Relaxation rate of a birth–death process with saturable gain

A count n = 0, 1, 2, … rises by one at rate b(n) = 6(n + 1)/(n + 6) (saturable gain) and falls by one at rate d(n) = 0.02n(n − 1)(n − 2) + min(n, 4) (three-body loss + service). Bound the generator's gap Δ, with no cut-off on n.

Bounds are rounded outwards (lower ones down, upper ones up), and the constant B in Hardy's inequality is rounded up. Percentages come from the printed bounds.

For any observable f, the differences f(n+1) − f(n) decay under a tridiagonal matrix whose row n is −d(n), a(n) = b(n) + d(n+1), −b(n+1). Constants drop out, so its lowest level is Δ. A positive trial vector with successive ratios v(n) gives Chen's Barta-type bound Δ ≥ inf κ(n), κ = a(n) − d(n)/v(n−1) − b(n+1)v(n).
With v = 1, κ = (3n⁴ + 36n³ + 87n² − 126n − 1500)/[50(n + 6)(n + 7)] for n ≥ 4, and runs 2/7, 13/28, 0.703, 77/75, 0.447, 0.973, …. Its least value is at n = 0, so Δ ≥ 2/7.

From π(n+1)/π(n) = b(n)/d(n+1), the equilibrium π runs 0.236, 0.236, 0.203, 0.146, 0.087, 0.050, 0.026, 0.011, 0.0038, …, with median 2. Hardy's inequality gives Δ ≥ 1/(4B), where B is the largest product of a tail's probability and the resistance Σ1/(πb) between it and the median. From the unrounded π, the largest on each side are 0.236 × 6.70 for n ≤ 0 and 0.179 × 4.76 for n ≥ 4. So Δ ≥ 1/(4 × 1.59) ≥ 0.157.

To force κ ≥ x, take p(n) = b(n+1)v(n) from the pivots p(n) = a(n) − x − b(n)d(n)/p(n−1):
n | b | d | a | p at x = 0.64, rounded down | at 0.65, up
0 | 1 | 0 | 2 | 1.36 | 1.35
1 | 12/7 | 1 | 26/7 | 1.81 | 1.8
2 | 2.25 | 2 | 5.37 | 2.24 | 2.22
3 | 8/3 | 3.12 | 536/75 | 2.79 | 2.75
4 | 3 | 4.48 | 8.2 | 2.74 | 2.67
5 | 36/11 | 5.2 | 532/55 | 2.82 | 2.65
6 | 3.5 | 6.4 | 11.7 | 3.11 | 2.6
7 | 48/13 | 8.2 | 4684/325 | 4.03 | 2.12
8 | 27/7 | 10.72 | 3139/175 | – | −2.21
As p(7) ≥ b(8), continue with v = 1. Then κ(8 + j) − 0.64 ≥ (3j⁴ + 132j³ + 2071j² + 13394j + 27060)/[50(j + 14)(j + 15)] ≥ 0, so Δ ≥ 0.64. The pivot −2.21 shows that a finite block has a level at or below 0.65, so Δ ≤ 0.65.

The same two tests, with x optimized:
pivots kept | tail v | Δ ≥ | Δ ≤ | width over the best upper bound | seconds
2 | 1 | 0.395 | 1.30 | 140% | 0.1
3 | 51/50 | 0.469 | 0.990 | 81% | 0.1
5 | 1 | 0.593 | 0.747 | 24% | 0.1
7 | 1 | 0.634 | 0.664 | 4.6% | 0.1
9 | 1 | 0.64537 | 0.6472 | 0.28% | 0.1
10 | 1 | 0.645844 | 0.64615 | 0.047% | 0.1
12 | 1 | 0.645928 | 0.645934 | <0.001% | 0.1

So 0.645928 ≤ Δ ≤ 0.645934, a width of under 0.001% of the upper bound. Hardy reaches 24% of that bound, and v = 1 reaches 44%. The test function n has ⟨b⟩/Var n ≈ 2.06/3.01, about 1.06 times that bound (uncertified).